Bose–Hubbard model on the face-centred cubic lattice at filling 2

Each site of the infinite face-centred cubic lattice holds any number of bosons, n = b†b. A site has 12 neighbours.
H = −Σ_⟨ij⟩ K_ij + Σ u_i, with K_ij = b_i†b_j + h.c. and u = 50n(n − 1).
Bound e, the lowest energy per site at mean density ⟨n⟩ = 2.

Bounds and percentage ranges are rounded outwards (lower ends down, upper ends up). Gaps and other percentages come from the printed numbers.

Anderson's bound writes H as a sum of overlapping cluster Hamiltonians h, each at least its lowest level. A chemical potential handles the density: replacing u by v = u − 111n shifts e by −222. Each h conserves N = Σ n, so small N can be diagonalized (levels at or near the minimum are rounded down, to certified floors). For the tail of large N, h is bounded by a sum of one-site floors, since ±K_ij ≤ n_i + n_j.
A bond has h = −K₁₂ + (1/12)(v₁ + v₂). On |2, 2⟩, |3, 1⟩, |4, 0⟩ (symmetrized) it is [−61/3, −2√3, 0; −2√3, −12, −2; 0, −2, 13]. For N = 0…4 the lowest levels are 0, −10.25, −18.955, −21.576, −21.5988. For whole n the floor is (25/6)n² − (173/12)n ≥ 5n − 133/6 on each end, so h ≥ 5N − 133/3, which is at least −19.3334 from N = 5 on. So e ≥ 222 + 6 × (−21.5988) ≥ 92.407.

For the star of bonds around a site, let h be 0.56u − 80.2n at the centre, plus the mean of 0.44u − 56.1n − 6K over its 12 neighbours. For N = 0…29 the lowest levels are 0, −80.24, −104.704, −109.901, −115.012, −120.04, −124.989, −129.858, −134.648, −139.356, −143.979, −148.51, −152.938, −157.25, −161.415, −163.427, −165.225, −166.848, −168.315, −169.635, −170.815, −171.853, −172.745, −173.478, −174.033, −174.371, −174.4063, −173.194, −171.624, −169.792, and none is below −167.740 from there to N = 36. For whole n the floor is 28n² − 114.2n ≥ 3n − 122.4 on the centre and (11/6)n² − (841/120)n ≥ 3n − 13.525 on each of 12 tips, so h ≥ 3N − 284.7, which is at least −173.7 from N = 37 on. The stars add up to H with u replaced by u − 136.3n, so e ≥ 272.6 − 174.4063 ≥ 98.193.

Trial states bound e from above. The best Gutzwiller product of one-site states that was found has probabilities P(0), P(1), … ≈ <0.001, 0.045, 0.910, 0.045, <0.001, … with |⟨b⟩| = 0.65. From its unrounded amplitudes, on-site energy 104.5713 and hopping −4.9985 give e ≤ 99.573. Products of clusters of 2 sites, holding 1/12 of the bonds, give 99.537. Those of 3 sites, holding 1/6 of the bonds, give 99.497. Those of 4 sites, holding 1/4 of the bonds, give 99.453. A pair gas starts from n = 2 everywhere, with energy 100. Exciting a bond to (|3, 1⟩ + |1, 3⟩)/√2 costs Δ = 100, with matrix element τ = 2√3. Let ψ be the square root of a distribution that excites disjoint bonds with weight y² each, y = 0.034. As ψ ≥ 0 and no off-diagonal element of H is positive, other hops can be dropped, and a bond that is excited with probability w adds at most w(Δ − 2τ/y). The monomer–dimer recursion gives w ≥ 0.001126. With 6 bonds per site that adds at most −0.701, so e ≤ 99.299.

In the table, a cluster's bonds first have equal weights within a class, each with its share of its ends. Then each u, n and bond gets its own weight. The chemical potential is optimized for every entry. Sectors up to the listed N are certified one by one, on symmetric states, which hold the lowest level by Perron–Frobenius. A 4-clique is four mutually bonded sites, and also counts as two triangles on one bond. An asterisk means that the tail's floor is reached, so a higher N could do better. The stars worked out above go to a higher N than their row, and prove more. Gaps from the reweighted bounds to 99.299 are relative to T = 1.38, the size of the retained hopping energy in the pair gas.
clusters | sites | N ≤ | states in the largest sector | e ≥ (equal) | e ≥ (reweighted) | gap | seconds
bonds | 2 | 24 | 13 | 92.407 | 92.407 | 499% | 0.04
triangles | 3 | 9 | 12 | 94.774 | 94.774 | 328% | 0.03
4-cliques | 4 | 12 | 34 | 95.872 | 95.872 | 248% | 0.04
two triangles on one bond | 4, 4, 4 | 12 | 140 | 95.768 | 95.871 | 248% | 0.4
stars | 13 | 35 | 62458 | 98.019* | 98.189* | 80% | 47

For the stars, leaving the weights of n or of u unoptimized gives 98.064 or 98.091. With all weights free, also making equivalent sites agree on every P(n) up to n = 5 gives 98.192. Thus, from the stars worked out above, 98.193 ≤ e ≤ 99.299, and the Gutzwiller bound is too high by 19% to 100% of T.

With the hopping scaled by s, using reweighted 4-cliques:
s | e ≥ | Gutzwiller e ≤ | its largest |⟨b⟩|
1/4 | 99.800 | 100.000 | 0
1/2 | 99.120 | 100.000 | 0
3/4 | 97.836 | 100.000 | 0
5/4 | 93.243 | 97.694 | 0.89
3/2 | 90.042 | 94.941 | 1.01
2 | 82.398 | 87.989 | 1.13
As e is concave in s, the true hopping energy at s = 1 is at least (82.398 − 99.299)/1 = −16.901 and at most (99.299 − 99.8)/0.75 = −0.668.